Do 6dσ and 6hσ cross in FBe¹²⁺?

An electron in ℝ³ has H = −½Δ − 9/r_A − 4/r_B in atomic units, with A and B fixed R apart. In ξ = (r_A+r_B)/R and η = (r_B−r_A)/R, the level 6dσ has axial angular momentum m = 0, 3 nodes in ξ and 2 nodes in η, and 6hσ has m = 0, no node in ξ and 5 nodes in η (the names are those of the united atom). Are their energies E(R) ever equal?

Bounds are rounded outwards (lower ones down, upper ones up). The column "apart by at least" and the percentage come from the printed bounds.

6dσ starts from charge 13's 6d as −169/72 − 0.5365R². 4sσ, 5pσ and 6dσ never cross, so at large R they end at −81/32 (n = 4 on A), −81/50 (n = 5 on A) and −9/8 (n = 6 on A), 6dσ with parabolic numbers n₁ = 3, n₂ = 2. There it is about −9/8 − 4/R + 4/R².
6hσ starts from charge 13's 6h as −169/72 − 0.04377R². The levels 1sσ, 2pσ, … differ only in η nodes and never cross. At large R the first 5 go to A's n = 1 to 4 and B's n = 1, so 6hσ ends at −2 on B, with n = 2 and parabolic numbers n₁ = 0, n₂ = 1. There it is about −2 − 9/R − 27/(4R²).
These series put 6dσ lower at small R and 6hσ lower at large R.

With E = −2p²/R², 2r_Ar_B(H−E) is the sum of X = −∂(ξ²−1)∂ + p²(ξ²−1) − 13Rξ on ξ > 1 and Y = −∂(1−η²)∂ + p²(1−η²) − 5Rη on |η| < 1. 6dσ pairs X's fourth eigenvalue α with Y's third β, and 6hσ the lowest with the sixth. As α + β grows with p and vanishes at the level, a level is above a trial energy exactly when its α + β > 0 there. On Laguerre and Legendre series, X and Y are diagonal plus a sum of squares. Dropping the squares beyond a cut gives exact floors under α and β, and zeroing the coefficients beyond it gives ceilings.
At R = 1.2 and p = 1.33, 6dσ has α ≤ −8.3 and β ≤ 7.8, so α + β ≤ −0.5; 6hσ has α ≥ −30.6 and β ≥ 31.0, so α + β ≥ 0.4. So 6dσ < −2(1.33/1.2)² < 6hσ.
At R = 2 and p = 2.2, 6dσ has α ≥ −8.6 and β ≥ 10.5, so α + β ≥ 1.9; 6hσ has α ≤ −34 and β ≤ 33, so α + β ≤ −1. So 6hσ < −2(2.2/2)² < 6dσ.
Hence they cross between 1.2 and 2. At 2, cuts at N Laguerre and L Legendre terms give:
N | L | 6hσ | 6dσ | apart by at least | time
5 | 7 | [−2.75, −2.54] | [−2.29, −2.25] | 0.25 | 6 ms
5 | 9 | [−2.574, −2.570] | [−2.281, −2.259] | 0.289 | 6 ms

Bisecting [1.2, 2], with cuts that enclose each level to 1/30 of their difference before rounding:
R | 6dσ | 6hσ | lower | N, L (each the larger of the two levels')
1.5 | [−2.436, −2.435] | [−2.459, −2.458] | 6hσ | 6, 9
1.4 | [−2.468, −2.466] | [−2.443, −2.442] | 6dσ | 6, 9
1.45 | [−2.4513, −2.4512] | [−2.4503, −2.4502] | 6dσ | 6, 10
1.48 | [−2.442, −2.441] | [−2.456, −2.455] | 6hσ | 6, 9
1.46 | [−2.4481, −2.4480] | [−2.4519, −2.4518] | 6hσ | 6, 10
1.455 | [−2.4497, −2.4496] | [−2.4511, −2.4510] | 6hσ | 6, 10
1.452 | [−2.450601, −2.450599] | [−2.450524, −2.450523] | 6dσ | 7, 11
A crossing lies in [1.452, 1.455], a range of 0.21%. The product RE falls as R grows, by the virial theorem, so the energy there is between 1.455×(−2.4497)/1.452 ≥ −2.4548 and 1.452×(−2.4506)/1.455 ≤ −2.4455, using long cuts for 6dσ's floor at 1.455 and its ceiling at 1.452.

There, uncertified, 6dσ has kinetic energy 1.99, ⟨ξ⟩ = 2.67 and ⟨η⟩ = −0.34 in its eigenfunctions of X and Y, and 6hσ has 2.68, 3.32 and −0.06, so the slopes differ by 0.69/1.45 ≈ 0.48. Both have m = 0, yet the non-crossing rule fails, because α is a further conserved quantity: about −8.48 for 6dσ and −31.5 for 6hσ.

Since RE falls, on a stretch [x, y] the difference 6dσ − 6hσ is at least (y × 6dσ's floor at y − x × 6hσ's ceiling at x)/y:
on [2.9, 4], (2.9×3 − 4×1.9)/4 ≥ 0.275;
on [2.45, 2.9], (2.45×2.74 − 2.9×2.05)/2.9 ≥ 0.264;
on [2.16, 2.45], (2.16×2.62 − 2.45×2.16)/2.45 ≥ 0.149;
on [2, 2.16], (2×2.57 − 2.16×2.24)/2.16 ≥ 0.139.
That excludes a crossing from 2 to 4.